Ising model on the spinel cation lattice, with J₁, J₂, J₃, J₆ and h

The infinite spinel cation lattice has sites (1,1,−3), (3,−1,−1) of type A and (0,0,0), (2,2,0), (2,0,2), (0,2,2) of type B, repeated with periods (4,4,0), (4,0,4) and (0,4,4), with metric R² = x² + y² + z². Each site has a spin σ = ±1, and H = Σ J σᵢσⱼ − Σ h σᵢ, counting each pair once, with couplings labelled by symmetry class.

class | R² | example | pairs per site
1 | 8 | (0,0,0) to (2,2,0), B–B | 2
2 | 11 | (−3,1,1) to (0,0,0), A–B | 4
3 | 12 | (−1,3,−1) to (−3,1,1), A–A | 2/3
6 | 32 | (1,−3,1) to (−3,1,1), A–A | 2

Bound the ground-state energy per site, E₀, for (J₁, J₂, J₃, J₆, h) = (3, −1, 1, 1, 8), (12, 5, 1, 1, 38), (−4, 1, 1, 1, 9), (−12, 3, 1, 3, 8), (10, 1, 5, 6, 56) and (10, 2, 4, 8, 1).

With spatial averages M = ⟨σ⟩ and C = ⟨σᵢσⱼ⟩, the energy per site is E = 2J₁C₁ + 4J₂C₂ + (2/3)J₃C₃ + 2J₆C₆ − (1/3)hM_A − (2/3)hM_B. An inequality that holds in every state of a small cluster can be averaged over all the cluster's symmetry images. That makes it a linear constraint on these moments in any configuration, periodic or not. Below, a, b, c, … are the values on a cluster's sites, in order, and brackets give the classes of their pairs. Each step adds a constraint that the last optimum violates, and minimizes E again. The steps were picked from a wider search, with the final certificate known.

For (3, −1, 1, 1, 8), E = −(8/3)M_A − (16/3)M_B + 6C₁ − 4C₂ + (2/3)C₃ + 2C₆. Term by term, E ≥ −62/3 at the moments (M_A, M_B, C₁, C₂, C₃, C₆) = (1, 1, −1, 1, −1, −1).
On the pair a (0,0,0), b (2,2,0) [types BB; in class 1], L₁ = ⟨(1−a)(1−b)⟩ = 1 − 2M_B + C₁ ≥ 0. It was −2 at the last optimum; now linear programming gives E ≥ −46/3 at (1, 0, −1, 1, −1, −1).
On (1,−3,1), (−3,1,1) [types AA; in class 6], L₂ = ⟨(1−a)(1−b)⟩ = 1 − 2M_A + C₆ ≥ 0. It was −2; now E ≥ −38/3 at (0, 0, −1, 1, −1, −1).
On the tetrahedron a (3,−1,−1), b (0,0,0), c (2,2,0), d (2,0,2) [types ABBB; bc, bd, cd in class 1; ab, ac, ad in 2], ⟨(b+c+d−a−1)²⟩ = 5 + 2M_A − 6M_B + 6C₁ − 6C₂ ≥ 1, as the sum is odd, so L₃ = 2 + M_A − 3M_B + 3C₁ − 3C₂ ≥ 0. It was −4; now E ≥ −22/3 at (1, 0, −1, 0, −1, 1).
On (−1,3,−1), (−3,1,1) [types AA; in class 3], L₄ = ⟨(1−a)(1−b)⟩ = 1 − 2M_A + C₃ ≥ 0. It was −2, but (0, 0, −1, −1/3, −1, −1) still reaches −22/3.
On the regular tetrahedron a (0,0,0), b (2,2,0), c (2,0,2), d (0,2,2) [types BBBB; all pairs in class 1], ⟨(a+b+c+d−1)²⟩ = 5 − 8M_B + 12C₁ ≥ 1, so L₅ = 1 − 2M_B + 3C₁ ≥ 0. It was −2; now E ≥ −6 at (0, 1/2, 0, 1/6, −1, −1).
On the centred tetrahedron a (5,−3,−3), b (1,1,−3), c (3,−1,−1), d (1,−3,1), e (5,1,1) [types AAAAA; ac, bc, cd, ce in 3; ab, ad, ae, bd, be, de in 6], ⟨(a+b+c+d+e−2)²⟩ = 9 − 20M_A + 8C₃ + 12C₆ ≥ 1, so L₆ = 2 − 5M_A + 2C₃ + 3C₆ ≥ 0. It was −3; now E ≥ −26/5 at (3/5, 1/2, 0, 11/30, 1/5, 1/5).
The certificate is E + 26/5 = (6/5)L₂ + (4/3)L₃ + (2/15)L₄ + (2/3)L₅ + (4/15)L₆, in which no term is negative. From above, a search of periodic cells suggests σ = −1 only at (0,2,−6), (1,1,−3), (0,−2,−2), (2,2,0), (4,−2,2), (3,3,3), (0,4,4), with periods (0,8,0), (8,4,4), (−4,4,8) (30-site cell). Per cell 30 of 60, 38 of 120, 8 of 20 and 24 of 60 pairs are antiparallel, which matches the optimum, so E₀ = −26/5.
Relative to the ordering energy (a uniformly random configuration’s energy minus this one’s), 26/5, the gap went 297%, 195%, 144%, 41%, 41%, 15%, 0, and dropping one constraint reopens it to 15% (L₂), 60% (L₃), 2.6% (L₄), 26% (L₅) or 15% (L₆). For general couplings the multipliers are (2J₂ + h − 2J₁)/2 on L₁, (h − 4J₂ − 4J₃ − 2J₆)/5 on L₂, −4J₂/3 on L₃, (2J₃ + 2h − 8J₂ − 24J₆)/15 on L₄, (6J₁ + 6J₂ − h)/6 on L₅ and (4J₂ + 4J₃ + 12J₆ − h)/15 on L₆. Varying h alone, the proof holds for 8 ≤ h ≤ 12. Above 12 the structure is beaten by σ = +1 everywhere, with moments (1, 1, 1, 1, 1, 1).

For (12, 5, 1, 1, 38), E = −(38/3)M_A − (76/3)M_B + 24C₁ + 20C₂ + (2/3)C₃ + 2C₆. With L₁ to L₆, E ≥ −128/3 at (1, 1/2, 0, −1, 1, 1).
On (0,0,0), (−3,1,1) [types BA; in class 2], L₇ = ⟨(1−a)(1−b)⟩ = 1 − M_A − M_B + C₂ ≥ 0. It was −3/2; now E ≥ −89/3 at (0, 0, −1/3, −1, 1/2, −1).
On the sites of L₃, ⟨(a+b+c+d−1)²⟩ = 5 − 2M_A − 6M_B + 6C₁ + 6C₂ ≥ 1, so L₈ = 2 − M_A − 3M_B + 3C₁ + 3C₂ ≥ 0. It was −2; now E ≥ −113/6 at (1/2, 1/2, 0, 0, 1/4, 0).
On a (1,1,−3), b (3,−1,−1), c (−1,3,−1), d (0,0,0), e (2,2,0) [types AAABB; de in 1; ad, ae, bd, be, cd, ce in 2; ab, ac in 3; bc in 6], ⟨(a+b+c+d+e−2)²⟩ = 9 − 12M_A − 8M_B + 2C₁ + 12C₂ + 4C₃ + 2C₆ ≥ 1, so L₉ = 4 − 6M_A − 4M_B + C₁ + 6C₂ + 2C₃ + C₆ ≥ 0. It was −1/2; now E ≥ −56/3 at (1/2, 1/2, 0, 0, 1/2, 0).
On the sites of L₆, ⟨(a+b−c+d+e−2)²⟩ = 9 − 12M_A − 8C₃ + 12C₆ ≥ 1, so L₁₀ = 2 − 3M_A − 2C₃ + 3C₆ ≥ 0. It was −1/2; now E ≥ −388/21 at (5/7, 2/7, −1/7, 0, 4/7, 3/7).
The certificate is E + 388/21 = (1/7)L₂ + (71/21)L₅ + (18/7)L₇ + (92/21)L₈ + (5/7)L₉ + (8/21)L₁₀. Take σ = −1 only at (1,1,−3), (6,0,−2), (0,6,−2), (2,−6,0), (−2,−2,0), (4,4,0), (−2,6,0), (4,−2,2), (2,0,2), (0,2,2), (−5,3,3), (−2,0,6), with periods (8,−4,4), (4,8,−4), (−4,4,8) (42-site cell). Per cell 48 of 84, 84 of 168, 6 of 28 and 24 of 84 pairs are antiparallel, which matches the optimum, so E₀ = −388/21.
Relative to the ordering energy, 388/21, the gap went 131%, 61%, 1.9%, 1.0%, 0, and dropping one constraint reopens it to 0.047% (L₂), 7.0% (L₅), 4.6% (L₇), 46% (L₈), 1.9% (L₉) or 1.0% (L₁₀). The simpler choice of σ = −1 only where x ≡ 2 mod 4 (6-site cell) has moments (1, 0, −1/3, 0, 1, 1), so the certificate's nonzero term is L₉ = 2/3, and it lies (5/7)·(2/3) = 10/21 above the lower bound.

For (−4, 1, 1, 1, 9), E = −3M_A − 6M_B − 8C₁ + 4C₂ + (2/3)C₃ + 2C₆. With L₁ to L₁₀, E ≥ −17 at (−1, 1, 1, −1, 0, −1).
On the sites of L₄, L₁₁ = ⟨(1+a)(1+b)⟩ = 1 + 2M_A + C₃ ≥ 0. It was −1; now E ≥ −33/2 at (−1/2, 1, 1, −1/2, 0, −1).
On (1,1,−3), (1,−3,1), (−3,1,1) [types AAA; all pairs in class 6], (a+b+c)² ≥ 1 gives L₁₂ = 1 + 3C₆ ≥ 0. It was −2; now E ≥ −137/9 at (−1/3, 1, 1, −1/3, −1/3, −1/3).
On the regular tetrahedron a (−3,−3,−3), b (1,1,−3), c (1,−3,1), d (−3,1,1) [types AAAA; all pairs in class 6], ⟨(a+b+c+d+1)²⟩ = 5 + 8M_A + 12C₆ ≥ 1, so L₁₃ = 1 + 2M_A + 3C₆ ≥ 0. It was −2/3; now E ≥ −134/9 at (0, 1, 1, 0, −1/3, −1/3).
On the sites of L₆, ⟨(a+b+c+d+e)²⟩ = 5 + 8C₃ + 12C₆ ≥ 1, so L₁₄ = 1 + 2C₃ + 3C₆ ≥ 0. It was −2/3; now E ≥ −133/9 at (−1/3, 1, 1, −1/3, −1/3, −1/9).
On the tetrahedron a (1,1,−3), b (3,−1,−1), c (1,−3,1), d (5,1,1) [types AAAA; ab, bc, bd in 3; ac, ad, cd in 6], ⟨(a+b+c+d+1)²⟩ = 5 + 8M_A + 6C₃ + 6C₆ ≥ 1, so L₁₅ = 2 + 4M_A + 3C₃ + 3C₆ ≥ 0. It was −2/3; now E ≥ −221/15 at (−1/5, 1, 1, −1/5, −1/5, −1/5).
The certificate is E + 221/15 = 4L₇ + (11/30)L₁₃ + (7/30)L₁₄ + (1/15)L₁₅ + 2(1 − M_B) + 8(1 − C₁). Take σ = −1 only where 2x + z ≡ 1, 3, 5 mod 10 (30-site cell). Per cell 0 of 60, 72 of 120, 12 of 20 and 36 of 60 pairs are antiparallel, which matches the optimum, so E₀ = −221/15.
Relative to the ordering energy, 221/15, the gap went 15%, 12%, 3.3%, 1.1%, 0.30%, 0, and dropping one constraint reopens it to 7.3% (L₇), 1.8% (L₁₃), 1.1% (L₁₄) or 0.30% (L₁₅). As C₂ = −1/5 + L₇ + (1/10)L₁₃ − (3/10)L₁₄ + (1/5)L₁₅ − (1 − M_B), any configuration within ε of E₀ has −1/5 − (9/7)ε ≤ C₂ ≤ −1/5 + 3ε.

For (−12, 3, 1, 3, 8), E = −(8/3)M_A − (16/3)M_B − 24C₁ + 12C₂ + (2/3)C₃ + 6C₆. With L₁ to L₁₅, E ≥ −2590/69 at (−1/23, 1/23, 1, −1, 14/23, −7/23).
On (0,0,0), (1,−3,1), (−3,1,1) [types BAA; ab, ac in 2; bc in 6], (a+b+c)² ≥ 1 gives L₁₆ = 1 + 2C₂ + C₆ ≥ 0. It was −30/23; now E ≥ −34 at (−1/2, 1, 1, −1/2, 0, 0).
On the sites of L₆, ⟨(a+b+c+d+e+2)²⟩ = 9 + 20M_A + 8C₃ + 12C₆ ≥ 1, so L₁₇ = 2 + 5M_A + 2C₃ + 3C₆ ≥ 0. It was −1/2; now E ≥ −508/15 at (−1/5, 4/5, 1, −2/5, −1/5, −1/5).
On a (−3,−3,−3), b (1,1,−3), c (0,0,0), d (1,−3,1), e (−3,1,1) [types AABAA], add these lines, whose means follow the arrows:
  a → M_A
  −c → −M_B
  bc + cd + ce → 3C₂
  ab + ad + ae + bd + be + de → 6C₆
Over 2⁵ states the least sum is −3, so L₁₈ = 3 + M_A − M_B + 3C₂ + 6C₆ ≥ 0. It was −2/5; now E ≥ −203/6 at (−1/2, 1, 1, −1/2, 1/4, 0).
The certificate is E + 203/6 = (21/4)L₇ + (5/12)L₁₃ + (13/4)L₁₆ + (1/3)L₁₇ + (1/12)L₁₈ + 24(1 − C₁). Take σ = −1 only at (3,−1,−1), (−1,3,−1), (5,1,1), (1,5,1), (−1,−1,3), (1,1,5), with periods (8,0,0), (0,8,0), (0,0,8) (24-site cell). Per cell 0 of 48, 72 of 96, 6 of 16 and 24 of 48 pairs are antiparallel, which matches the optimum, so E₀ = −203/6.
Relative to the ordering energy, 203/6, the gap went 11%, 0.49%, 0.099%, 0, and dropping one constraint reopens it to 2.7% (L₇), 7.4% (L₁₆), 0.49% (L₁₇) or 0.099% (L₁₈). Dropping just L₁₃ costs nothing. For general couplings the multipliers are (4J₂ − 3J₃ − 4J₆ + 3h)/4 on L₇, (12J₂ − 19J₃ − 12J₆ + 3h)/12 on L₁₃, (12J₂ − 3J₃ − 4J₆ − h)/4 on L₁₆, J₃/3 on L₁₇, (9J₃ + 12J₆ − 12J₂ − h)/12 on L₁₈ and −2J₁ on (1 − C₁). Varying h alone, the proof holds for 19/3 ≤ h ≤ 9.

For (10, 1, 5, 6, 56), E = −(56/3)M_A − (112/3)M_B + 20C₁ + 4C₂ + (10/3)C₃ + 12C₆. With L₁ to L₁₈, E ≥ −979/36 at (1/4, 1/2, 0, −5/72, 1/8, −1/3).
On the sites of L₁₃, ⟨(a+b+c+d−1)²⟩ = 5 − 8M_A + 12C₆ ≥ 1, so L₁₉ = 1 − 2M_A + 3C₆ ≥ 0. It was −1/2; now E ≥ −161/6 at (1/2, 1/2, 0, 1/12, 1/4, 0).
On a (1,1,−3), b (0,0,0), c (2,2,0), d (1,−3,1), e (5,1,1), f (2,0,2), g (0,2,2) [types ABBAABB], add:
  −4(a + d + e) → −12M_A
  g − 3(b + c + f) → −8M_B
  bc + bf + cf → 3C₁
  ab + ac + bd + ce + df + ef → 6C₂
  2(ad + ae + de) → 6C₆
  af + be + cd − (ag + dg + eg) → 0, in a further class 5, with R² = 27
Over 2⁷ states the least sum is −9, so L₂₀ = 9 − 12M_A − 8M_B + 3C₁ + 6C₂ + 6C₆ ≥ 0. It was −1/2; now E ≥ −53/2 at (1/2, 1/2, 0, 1/6, 1/4, 0).
The certificate is E + 53/2 = 15L₁ + L₅ + (7/4)L₆ + (1/12)L₁₀ + (5/6)L₁₉ + (2/3)L₂₀. Take σ = −1 only at (1,1,−3), (−1,3,−1), (−2,−2,0), (2,0,2), (−2,2,4), (0,−2,6), with periods (8,0,0), (0,8,0), (4,4,8) (24-site cell). Per cell 24 of 48, 40 of 96, 6 of 16 and 24 of 48 pairs are antiparallel, which matches the optimum, so E₀ = −53/2.
Relative to the ordering energy, 53/2, the gap went 2.6%, 1.3%, 0, and dropping one constraint reopens it to 31% (L₁), 1.9% (L₅), 3.1% (L₆), 1.6% (L₁₉) or 1.3% (L₂₀). Dropping just L₁₀ costs nothing. The simpler choice of σ = −1 only where 5x + 3y + z ≡ 0, 3, 21 mod 24 (18-site cell) has moments (1/3, 1/2, 0, −1/18, 1/3, −1/9), so the certificate's nonzero term is L₆ = 2/3, and it lies (7/4)·(2/3) = 7/6 above the lower bound.

For (10, 2, 4, 8, 1), E = −(1/3)M_A − (2/3)M_B + 20C₁ + 8C₂ + (8/3)C₃ + 16C₆. With L₁ to L₂₀, E ≥ −82/3 at (0, −1, −1, −1/3, 0, −1/3).
On (0,0,0), (2,2,0), (2,0,2) [types BBB; all pairs in class 1], (a+b+c)² ≥ 1 gives L₂₁ = 1 + 3C₁ ≥ 0. It was −2; now E ≥ −44/3 at (0, 0, −1/3, −1/3, 0, −1/3).
On a (1,1,−3), b (3,−1,−1), c (0,0,0), d (2,2,0), e (1,−3,1), f (5,1,1), g (2,0,2), k (0,2,2) [types AABBAABB], add:
  2(cd + cg + dg) + ck + dk + gk → 9C₁
  2(bc + bd + bg) + ac + ad + ce + df + eg + fg → 12C₂
  2(ab + be + bf) → 6C₃
  2(ae + af + ef) → 6C₆
  ag + cf + de − (ak + ek + fk) → 0, in class 5
Over 2⁸ states the least sum is −7, so L₂₂ = 7 + 9C₁ + 12C₂ + 6C₃ + 6C₆ ≥ 0. It was −2; now E ≥ −124/9 at (0, 0, −1/3, −1/3, 1/3, −1/3).
On the sites of L₆, ⟨(a+b−c+d+e)²⟩ = 5 − 8C₃ + 12C₆ ≥ 1, so L₂₃ = 1 − 2C₃ + 3C₆ ≥ 0. It was −2/3; now E ≥ −40/3 at (0, 0, −1/3, −1/6, 0, −1/3).
The certificate is E + 40/3 = (1/3)L₅ + (19/12)L₁₄ + (1/6)L₁₉ + (13/3)L₂₁ + (2/3)L₂₂ + (9/4)L₂₃. Take σ = −1 only at (1,1,−3), (0,−2,−2), (−2,0,−2), (3,−1,−1), (1,5,1), (2,0,2), (0,2,2), (−2,4,2), (−1,−1,3), (4,0,4), (0,−2,6), (0,0,8), with periods (8,0,0), (0,8,0), (4,4,8) (24-site cell). Per cell 32 of 48, 56 of 96, 8 of 16 and 32 of 48 pairs are antiparallel, which matches the optimum, so E₀ = −40/3.
Relative to the ordering energy, 40/3, the gap went 105%, 10%, 3.3%, 0, and dropping one constraint reopens it to 0.83% (L₅), 0.50% (L₁₉), 65% (L₂₁), 10% (L₂₂) or 3.3% (L₂₃). Dropping just L₁₄ costs nothing. As C₂ = −1/6 − (5/24)L₁₄ − (1/4)L₂₁ + (1/12)L₂₂ + (1/24)L₂₃, any configuration within ε of E₀ has −1/6 − (5/38)ε ≤ C₂ ≤ −1/6 + (1/8)ε.

The searches whose results were kept took 1 s.